Contact forces on a line: energy bounds for AAABBB with masses 2 : 1

Particles on a continuous line, at zero total momentum, have H = Σpᵢ²/2mᵢ − Σgᵢⱼ δ(xᵢ − xⱼ), with ħ = 1, masses m_A = 2 and m_B = 1, and couplings g_AA = 0, g_AB = 2 and g_BB = −1. Like particles are bosons. Bound the bottom E of the spectrum of AAABBB, and test its stability.

Bounds given as decimals are rounded outwards (lower ones down, upper ones up), and decimal values of ε down. Percentages come from the printed numbers.

Pairs. If the kinetic energy is shared out as Σaᵢⱼpᵢⱼ², with pᵢⱼ conjugate to xᵢ − xⱼ, each attractive pair contributes at least −g²/4a. With μ the reduced mass, the naive a = 1/(10μ) drops the pairs' overall motion, and Hall and Post's a = (mᵢ + mⱼ)/(2μΣm) does not. Their optimized version also mixes spectators' momenta into each pᵢⱼ (particles are numbered alphabetically). Percentages are gaps to the best upper bound, relative to its size.
The attractive pairs AB get a = 3/20 and E ≥ 9 × (−20/3) = −60 (311%), or a = 1/4 and E ≥ 9 × (−4) = −36 (147%). With p₁₄ = (p₁ − p₄)/2 + (7/164)(p₂ + p₃) + (6/41)(p₅ + p₆), the shares can be a = 0.3978, rounded down, and E ≥ −22.63 (55%).

Orderings. Cut space into the orderings of the particles, and split each contact's g into shares y and y′ for the two orderings that meet there. In one ordering, give the particles numbers u that step up by y from left to right. Completing the squares |∂ᵢΨ + 2mᵢuᵢΨ|², with Σmu shifted to 0, absorbs those shares and leaves the energy ε = −2[Σmu² − (Σmu)²/Σm], so E ≥ min ε. One choice is y = g/2. Another is Barta's, 2mᵢuᵢ = −∂ᵢ ln ψ for ψ = exp(−Σκᵢⱼ|xᵢ − xⱼ|) with κ = μg, and then ε is ψ's local energy. Mirror images are counted together.
Here κ = 0 (AA), 4/3 (AB) and −1/2 (BB).
ordering | ε for y = g/2 | 2mu from ψ | its ε
AAABBB | −2 | −4, −4, −4, 5, 4, 3 | −37
AABABB | −24 | −4, −4, 7/3, −4/3, 4, 3 | −71/3
AABBAB | −118/9 | −4, −4, 7/3, 4/3, 4/3, 3 | −149/9
AABBBA | −34/9 | −4, −4, 7/3, 4/3, 1/3, 4 | −47/3
ABAABB | −160/9 | −4, −1/3, −4/3, −4/3, 4, 3 | −157/9
ABABAB | −52 | −4, −1/3, −4/3, 4/3, 4/3, 3 | −31/3
ABABBA | −265/9 | −4, −1/3, −4/3, 4/3, 1/3, 4 | −85/9
ABBAAB | −97/9 | −4, −1/3, −4/3, 4/3, 4/3, 3 | −31/3
BAAABB | −40/9 | −3, −4/3, −4/3, −4/3, 4, 3 | −55/3
BAABAB | −244/9 | −3, −4/3, −4/3, 4/3, 4/3, 3 | −101/9
Halving is limited by ABABAB, where u = (0, 1, 2, 3, 4, 5) and E ≥ −2[75 − 21²/9] = −52 (256%). Barta's choice is limited by AAABBB, and gives E ≥ −37 (154%).

Best shares. Maximizing min ε, with y + y′ ≥ g at each contact, is a convex problem, whose solution is rounded here. The last column compares its multipliers with the orderings' probabilities in the best one-term trial state, each rounded so that they add up to 1.
ordering | y | ε | probability
AAABBB | 0, 0, 2.38, −0.5, −0.5 | −15.14 | 0.073 / 0.040
AABABB | 0, 1.42, −0.38, 1.49, −0.5 | −14.97 | 0.089 / 0.064
AABBAB | 0, 1.69, −0.5, 0.51, 0.75 | −15.18 | 0.085 / 0.081
AABBBA | 0, 1.89, −0.5, −0.5, 1.25 | −15.05 | 0.052 / 0.056
ABAABB | 0.56, 0.58, 0, 1.74, −0.5 | −15.00 | 0.111 / 0.098
ABABAB | 0.72, 0.31, 0.7, 0.26, 0.9 | −15.04 | 0.107 / 0.125
ABABBA | 0.87, 0.11, 1, −0.5, 1.1 | −15.07 | 0.067 / 0.085
ABBAAB | 0.95, −0.5, 1.3, 0, 1.13 | −15.03 | 0.104 / 0.125
BAAABB | 1.44, 0, 0, 1.95, −0.5 | −15.11 | 0.154 / 0.143
BAABAB | 1.28, 0, 1, 0.05, 1.05 | −15.10 | 0.158 / 0.183
So E ≥ −15.18, and with six decimals in y, E ≥ −15.07 (3.3%, 0.1 s).

Upper bounds. The state exp(−Σ c × gap between neighbours) is continuous if each rate c depends only on the two groups that the gap separates, and an ordering then has weight Π1/c, as does its mirror image.
Barta's ψ has c = 4 (A|AABBB), 3 (B|AAABB), 8 (AA|ABBB), 13/3 (AB|AABB), 7 (BB|AAAB), 12 (AAA|BBB) and 17/3 (AAB|ABB), and the weighted mean of its ε gives E ≤ −14.02. Rates (4.4, 3, 7.8, 5.1, 6.5, 10, 6.3) give −14.48, and a sum of six such terms gives −14.59 (5.5 s).

Result. The same method bounds the fragments, whose energies are the break-up thresholds. For the whole cluster, −15.07 ≤ E ≤ −14.59. The thresholds obey E(AAABB) ≥ −10.29, E(AABBB) ≥ −8.06, E(AABB) + E(AB) ≥ −7.17 and E(ABB) + E(AAB) ≥ −5.31, and the rest are no lower than the last, so AAABBB is stable by at least 4.3.